Extended Bose–Hubbard model on the zigzag chain at fixed chemical potential: moment bootstrap

Each site of the infinite zigzag chain (short bonds join i to i + 1, and long bonds i to i + 2) holds any number of bosons, n = b†b. A site has 2 short bonds and 2 long bonds.
H = −Σ_short (b_i†b_j + h.c.) − ¼ Σ_long (b_i†b_j + h.c.) + (1/3) Σ_short n_i n_j + (1/12) Σ_long n_i n_j + (3/2) Σ n_i(n_i − 1) − ½ Σ n_i.
Bound e, the lowest energy per site over all particle numbers.

Bounds and proved ranges are rounded outwards (lower ends down, upper ends up). Gaps come from the rounded bounds.

For a first lower bound, dropping (b_i − b_j)†(b_i − b_j) ≥ 0 and n_i n_j ≥ 0 from every bond leaves (3/2)n(n − 1) − 3n on each site. For n = 0, 1, 2, … this convex function starts 0, −3, −3, 0, so e ≥ −3.

Trial states give the upper bounds −1.5104 from a mean-field product with ⟨n⟩ = 0.96 and |⟨b⟩| = 0.93; −1.5905 from a product of clusters of 4 sites; −1.6317, −1.6527, −1.6545 and −1.6547 from matrix-product states of bond dimension 2, 4, 8 and 12.

The bootstrap works with the moments of a large periodic lattice's ground state, which stays a ground state when averaged over the space group, complex conjugation and the global phase. Let 1 be a neighbour of site 0 across a short bond and 2 be a neighbour across a long bond, and average over the choices. Then
e = −½⟨n⟩ + (3/2)⟨b†²b²⟩ − 2⟨b₀†b₁⟩ − ½⟨b₀†b₂⟩ + (1/3)⟨n₀n₁⟩ + (1/12)⟨n₀n₂⟩.
Minimizing this under constraints that the ground state obeys gives a lower bound. For any operators O, the matrix ⟨O†O′⟩ is positive (positivity), and ⟨[H, O]⟩ = 0 (stationarity). As no O can lower the energy, the matrix G(O, O′) = ½⟨O†[H, O′] + O′†[H, O]⟩ is positive too (stability). For example,
G(b, b) = ½⟨n⟩ − 3⟨b†²b²⟩ + 2⟨b₀†b₁⟩ + ½⟨b₀†b₂⟩ − (2/3)⟨n₀n₁⟩ − (1/6)⟨n₀n₂⟩
G(b†, b†) = −1/2 + (19/3)⟨n⟩ + 3⟨b†²b²⟩ − 2⟨b₀†b₁⟩ − ½⟨b₀†b₂⟩ + (2/3)⟨n₀n₁⟩ + (1/6)⟨n₀n₂⟩
G(n, n) = 2⟨b₀†b₁⟩ + ½⟨b₀†b₂⟩
G(b², b²) = −2⟨b†²b²⟩ − 6⟨b†³b³⟩ + 4⟨b₀†²b₀b₁⟩ + ⟨b₀†²b₀b₂⟩ − (4/3)⟨b₀†²b₁†b₀²b₁⟩ − (1/3)⟨b₀†²b₂†b₀²b₂⟩
G(b†b², b†b²) = −(5/2)⟨b†²b²⟩ − (17/2)⟨b†³b³⟩ − 3⟨b†⁴b⁴⟩ + 4⟨b₀†²b₀b₁⟩ + ⟨b₀†²b₀b₂⟩ − (2/3)⟨b₀†²b₁†b₀²b₁⟩ − (1/6)⟨b₀†²b₂†b₀²b₂⟩ + 2⟨b₀†³b₀²b₁⟩ + ½⟨b₀†³b₀²b₂⟩ − (2/3)⟨b₀†³b₁†b₀³b₁⟩ − (1/6)⟨b₀†³b₂†b₀³b₂⟩
G(b†², b†²) = 4 + (142/3)⟨n⟩ + 38⟨b†²b²⟩ + 6⟨b†³b³⟩ − 8⟨b₀†b₁⟩ − 2⟨b₀†b₂⟩ + (16/3)⟨n₀n₁⟩ + (4/3)⟨n₀n₂⟩ − 4⟨b₀†²b₀b₁⟩ − ⟨b₀†²b₀b₂⟩ + (4/3)⟨b₀†²b₁†b₀²b₁⟩ + (1/3)⟨b₀†²b₂†b₀²b₂⟩
G(b, b†b²) = −(5/2)⟨b†²b²⟩ − 3⟨b†³b³⟩ + 2⟨b₀†²b₀b₁⟩ + ½⟨b₀†²b₀b₂⟩ − (2/3)⟨b₀†²b₁†b₀²b₁⟩ − (1/6)⟨b₀†²b₂†b₀²b₂⟩

The first rung is positivity for the operators 1, b₀², b₀³, and b, b† and n on site 0 and its 4 neighbours. Later rungs add stationarity and stability, which grow with the moments in use, and these groups of operators with their adjoints (not counting any that the first rung has):
hops (8 operators): b_i†b_j, n_j on bonds at site 0
far (48 operators): b within seven steps
two-step (20 operators): b_i†b_k for two-step paths that contain site 0, other than the hops
cubics (42 operators): b_i, n_i b_i, n_i b_j, b_i†b_j² on the hops' bonds
pairs (17 operators): b_i², b_i b_j there
quartics (25 operators): b_i†²b_i², b_i†²b_i b_j, n_i n_j there
integers: ⟨O†(n₀ − m)(n₀ − m − 1)O′⟩ is positive, for m = 0…3 and O of degree 2 or less
Each dual certificate is checked in interval arithmetic. Its residual is controlled by a priori bounds ⟨b†ᵏbᵏ⟩ ≤ 2.0, 2.0, 2.4, 3.3, … for k = 1, 2, …, which follow from G(bᵏ, bᵏ) ≥ 0.

Each row keeps the earlier constraints. Where there was a choice, the first column shows the gap that each candidate would leave, and the best was taken. Gaps to −1.6547 are relative to the size of the best trial state's hopping energy, which is 2.28.
gap if added | added | moments | largest matrix | e ≥ | gap | seconds (other candidates excluded)
– | first rung | 11 | 6 | −2.6414 | 43% | 0.02
– | stationarity and stability | 29 | 6 | −2.6414 | 43% | 0.02
hops 7.7%, far 43%, two-step 9.7%, cubics 8.3%, pairs 43%, quartics 41%, integers 41% | hops | 116 | 14 | −1.8308 | 7.7% | 0.05
far 7.7%, two-step 5.7%, cubics 4.5%, pairs 5.5%, quartics 4.1%, integers 7.7% | quartics | 272 | 39 | −1.7471 | 4.1% | 0.2
far 4.1%, two-step 2.7%, cubics 3.7%, pairs 4.0%, integers 4.0% | two-step | 399 | 59 | −1.7161 | 2.7% | 0.3
far 2.6%, cubics 2.2%, pairs 2.4%, integers 2.6% | cubics | 775 | 59 | −1.7056 | 2.2% | 1
far 1.5%, pairs 2.2%, integers 2.2% | far | 2027 | 59 | −1.6885 | 1.5% | 9
pairs 1.5%, integers 1.4% | integers | 2043 | 59 | −1.6876 | 1.4% | 10
– | pairs | 2044 | 59 | −1.6870 | 1.4% | 10
The last rung has 166 stationarity equations. Its gap is 3.4% without stability, 2.3% without cubics, 2.2% without far, 2.2% without two-step, 2.1% without quartics, 1.8% without hops, 1.5% without stationarity, 1.5% without integers and still 1.4% without pairs.

Some optimal moments of the first and last rungs follow. They are uncertified, and quantities at an optimum use their unrounded values. Extremizing a moment on the last rung, with the energy held below the best trial state's, proves a range for it. A dash marks a first-rung moment that isn't in e, or a range that wasn't calculated.
moment | first rung | last rung | proved range
⟨n⟩ | 1.17 | 1.00 | 0.91 to 1.09
⟨b†²b²⟩ | 0.20 | 0.49 | 0.38 to 0.62
⟨b₀†b₁⟩ | 1.17 | 0.93 | 0.84 to 1.00
⟨b₀†b₂⟩ | 1.174 | 0.872 | –
⟨n₀n₁⟩ | 1.378 | 0.857 | –
⟨b†³b³⟩ | – | 0.115 | –
At the last optimum, G(b, b†b²)² ≤ G(b, b) G(b†b², b†b²) reads 0.312² ≤ 0.586 × 0.987. The bounds leave open whether the density is exactly 1. Maximizing e under the same constraints, with no trial state, gives e ≤ −0.6661. In all, −1.6870 ≤ e ≤ −1.6547. Fitted to the last rung's moments, the operator A ≈ b₀ + 0.45n₀b₀ − 0.75 Σ_short b_j + 0.3 Σ_long b_j + 0.018n₀ Σ_short b_j − 0.048n₀ Σ_long b_j − 0.3 Σ_short n_j b_j + 0.046 Σ_long n_j b_j has ⟨A†A⟩ = 0.0010 before rounding, against 1.0 for its first term alone, so its square is a nearly tight constraint.

With stationarity, stability, hops, quartics and two-step added, at other chemical potentials:
coefficient of Σ n | e ≥ | trial state's e | ⟨n⟩
1 | −0.527 | −0.479 | 0.41 to 0.69
1/4 | −1.044 | −0.986 | 0.61 to 0.91
−5/4 | −2.546 | −2.479 | 1.02 to 1.32
−2 | −3.531 | −3.458 | 1.23 to 1.53